4-state Potts model on the stuffed honeycomb lattice, with J₁, J₁′ and J₂′

The infinite stuffed honeycomb lattice consists of the integer points (x, y), of type A where x − y is divisible by 3 and B elsewhere, with metric R² = x² + xy + y². Each site has one of 4 colours s, and H = Σ J δ(sᵢ, sⱼ), counting each pair once, with couplings labelled by symmetry class.

class | R² | example | pairs per site
1 | 1 | (0,0) to (1,0), A–B | 2
1′ | 1 | (1,0) to (0,1), B–B | 1
2′ | 3 | (0,0) to (1,1), A–A | 1

Bound the ground-state energy per site, E₀, for (J₁, J₁′, J₂′) = (−3, 3, 2).

With spatial averages P = ⟨δ(sᵢ, sⱼ)⟩, the energy per site is E = 2J₁P₁ + J₁′P₁′ + J₂′P₂′. An inequality that holds in every state of a small cluster can be averaged over all the cluster's symmetry images. That makes it a linear constraint on these moments in any configuration, periodic or not. Below, a, b, c, … are the values on a cluster's sites, in order, and brackets give the classes of their pairs. Each step adds a constraint that the last optimum violates, and minimizes E again. The steps were picked from a wider search, with the final certificate known.

For (−3, 3, 2), E = −6P₁ + 3P₁′ + 2P₂′. Term by term, E ≥ −6 at the moments (P₁, P₁′, P₂′) = (1, 0, 0).
On the equilateral triangle a (0,0), b (1,0), c (0,1) [ab, ac in class 1; bc in 1′], weights −1, 1, 1 give ⟨Σ N²⟩ = 3 − 4P₁ + 2P₁′ ≥ 1, or L₁ = 1 − 2P₁ + P₁′ ≥ 0. Here N is the total weight of the sites of one colour, and 4 integers with a given sum have the least Σ N² when as equal as possible. It was −1 at the last optimum; now linear programming gives E ≥ −3 at (1, 1, 0).
On the triangle a (0,0), b (1,0), c (1,1) [ab, bc in 1; ac in 2′], weights 1, −1, 1 give ⟨Σ N²⟩ = 3 − 4P₁ + 2P₂′ ≥ 1, or L₂ = 1 − 2P₁ + P₂′ ≥ 0. It was −1, but (1/2, 0, 0) still reaches −3.
On the centred triangle a (2,−1), b (0,0), c (1,0), d (1,1) [ac, bc, cd in 1; ab, ad, bd in 2′], weights 1, 1, −1, 1 give ⟨Σ N²⟩ = 4 − 6P₁ + 6P₂′ ≥ 1+1, or L₃ = 1 − 3P₁ + 3P₂′ ≥ 0. It was −1/2; now E ≥ −8/3 at (1/2, 0, 1/6).
On a (2,−1), b (0,0), c (1,0), d (0,1), e (1,1), with [ab] for δ(a, b), add these lines, whose means follow the arrows:
  −([bd] + [de]) − 2([ac] + [bc] + [ce]) → −8P₁
  2[cd] → 2P₁′
  2([ab] + [ae]) + [be] → 5P₂′
Over 4⁵ states the least sum is −3, so L₄ = 3 − 8P₁ + 2P₁′ + 5P₂′ ≥ 0. It was −1/6; now E ≥ −13/5 at (1/2, 0, 1/5).
On a (1,−1), b (2,−1), c (0,0), d (1,0), e (2,0), f (−1,1), g (0,1), k (1,1), l (−1,2), m (0,2), add:
  −([ab] + [ac] + [be] + [cf] + [ek] + [fl] + [km] + [lm]) − 2([bd] + [cd] + [cg] + [dk] + [gk] + [gl]) → −20P₁
  2([ad] + [de] + [dg] + [fg] + [gm]) → 10P₁′
  2[ck] + [bc] + [bk] + [cl] + [kl] → 6P₂′
Over 4¹⁰ states the least sum is −8, so L₅ = 4 − 10P₁ + 5P₁′ + 3P₂′ ≥ 0. It was −2/5; now E ≥ −50/21 at (3/7, 0, 2/21).
On a (1,−2), b (1,−1), c (2,−1), d (0,0), e (1,0), f (2,0), g (3,0), k (0,1), l (1,1), m (−1,2), add:
  −([ab] + [bc] + [bd] + [ce] + [cf] + [de] + [dk] + [el] + [fg] + [fl] + [kl] + [km]) → −12P₁
  [be] + [ef] + [ek] → 3P₁′
  [ac] + [ad] + [cd] + [cg] + [cl] + [dl] + [dm] + [gl] + [lm] → 9P₂′
Over 4¹⁰ states the least sum is −4, so L₆ = 4 − 12P₁ + 3P₁′ + 9P₂′ ≥ 0. It was −2/7; now E ≥ −64/27 at (4/9, 0, 4/27).
The certificate is E + 64/27 = (5/9)L₅ + (1/27)L₆ + (1/9)P₁′, in which no term is negative. From above, a search of periodic cells suggests colour 1 where x − y ≡ 0, 1, 4 mod 6; otherwise colour 2 (6-site cell). Per cell 6 of 12, 0 of 6 and 2 of 6 pairs are alike, and the moments are (1/2, 0, 1/3), so −64/27 ≤ E₀ ≤ −7/3. The gap, (1/27)·1 = 1/27, comes from L₆ = 1. The search did not close it.
Relative to the ordering energy (a uniformly random configuration’s energy minus this one’s), −1/4 + 7/3 = 25/12, the gap went 176%, 32%, 32%, 16%, 13%, 2.3%, 1.8%, and dropping one constraint widens it to 11% (L₅) or 2.3% (L₆). The simpler choice of colour 1 everywhere has moments (1, 1, 1), so the certificate's nonzero terms are L₅ = 2, L₆ = 4 and P₁′ = 1, and it lies (5/9)·2 + (1/27)·4 + (1/9)·1 = 37/27 above the lower bound.

The searches whose results were kept took 0.7 s.